Ground state of 8 particles with the Yukawa repulsion exp(−r)/r on a prolate spheroid

8 identical classical particles lie on the spheroid ρ² + (z/1.5)² = 1 (ρ is the distance from the z axis). Each of the 28 pairs adds v = exp(−r)/r, with r the straight-line distance. Enclose the lowest energy E₀ over all configurations.

Bounds, including the cost of any other n, are rounded outwards (lower ones down, upper ones up). Gaps come from the printed bounds.

The tangent in r² at r = 2.27 gives v ≥ 0.11992 − 0.014441r² (rounded outwards). All points lie in a ball of squared radius 2.25, so Σ_pairs r² ≤ 144, and E₀ ≥ 1.27. A regular 8-gon at ρ = 1 has the distances 0.765, 1.414, 1.848, 2. Unrounded, they give v = 0.608, 0.172, 0.0853, 0.0677, so E₀ ≤ 7.20.

The best of 600 numerical descents (point group D3d), with its particles grouped by place on the meridian, and with distances and energies from the unrounded positions:
particles | ρ | z | azimuths φ (°) | nearest r | Σv within
1 | 0 | 1.5 | – | 1.303 | 0
3 | 0.922 | 0.579 | 0 120 240 | 1.303 | 0.379953
3 | 0.922 | −0.579 | 60 180 300 | 1.303 | 0.379953
1 | 0 | −1.5 | – | 1.303 | 0
Pairs between rows add 0.625151 (1 with 2), 0.135632 (1 with 3), 0.016596 (1 with 4), 1.077603 (2 with 3), 0.135632 (2 with 4), 0.625151 (3 with 4). The total, verified and rounded up, gives E₀ ≤ 3.37568.

Let K(x, x′) = Σ_m K_m(s, s′) cos m(φ − φ′), s being the place on the meridian. If each K_m is a positive semidefinite form in a few functions of s, then Σ_ij K, with i = j included, is a sum of squares. Subtracting it and sharing the one-body terms among the pairs gives E₀ ≥ 28 min [v − 2K(x, x′) + W(x) + W(x′)] with W = −K(x, x)/7. With functions adapted to the trial configuration above, a semidefinite program picks K at sampled positions, and the minimum is then bounded rigorously on small cells that cover all positions. Its dual, the relaxed optimum, is a pair distribution that no configuration need have. The table gives its (uncertified) particle count and mean z in zones cut midway between the rows above. Gaps are relative to 8a|v′(a)| = 3.86, with a = 1.30 the median nearest distance.
functions for m = 0, 1, … | relaxed optimum | lower bound | gap | seconds
4 1 | 0.03 at 1.39, 3.99 at 0.94, 3.97 at −0.96, 0.01 at −1.44 | 2.533 | 22% | 3.8
5 2 1 | 1.14 at 1.43, 2.95 at 0.42, 2.77 at −0.45, 1.14 at −1.43 | 3.124 | 6.5% | 4.2
6 4 3 2 | 1.01 at 1.49, 3.07 at 0.54, 2.91 at −0.57, 1.01 at −1.49 | 3.3585 | 0.45% | 4.6
8 6 5 4 3 1 | 0.94 at 1.47, 2.97 at 0.58, 3.16 at −0.55, 0.93 at −1.47 | 3.37157 | 0.11% | 4.8
11 9 8 7 5 4 3 2 | 1 at 1.5, 3 at 0.58, 3 at −0.58, 1 at −1.5 | 3.37484 | 0.022% | 8.0

Most of the best kernel's gap of 0.00084 is lost in passing from sampled positions to whole cells.

The number n of particles with |z| < 1.5 cos(7π/32) ≈ 1.16 is 6 in the trial and 6 in the best kernel's relaxed optimum. Once n is fixed, pairs with two, one or no particles there can have separate minima. For n = 6 a new kernel gives 15 × 0.12056726 + 12 × 0.12052368 + 1 × 0.120129 ≥ 3.37492. One more kernel is made for n = 0 to 5 together and one for n = 7 to 8 together (21 s in all), and each n takes the best bound from any kernel, the earlier ones included:
n | E, at least
0 to 3 | 3.38509
4 | 3.38230
5 | 3.37858
6 | 3.37492
7 | 3.38265
8 | 3.38572
Every ground state thus has n = 6, and any other n costs at least 0.0029 more. In all, 3.37492 ≤ E₀ ≤ 3.37568, a gap of 0.020% against the tangent's 55%.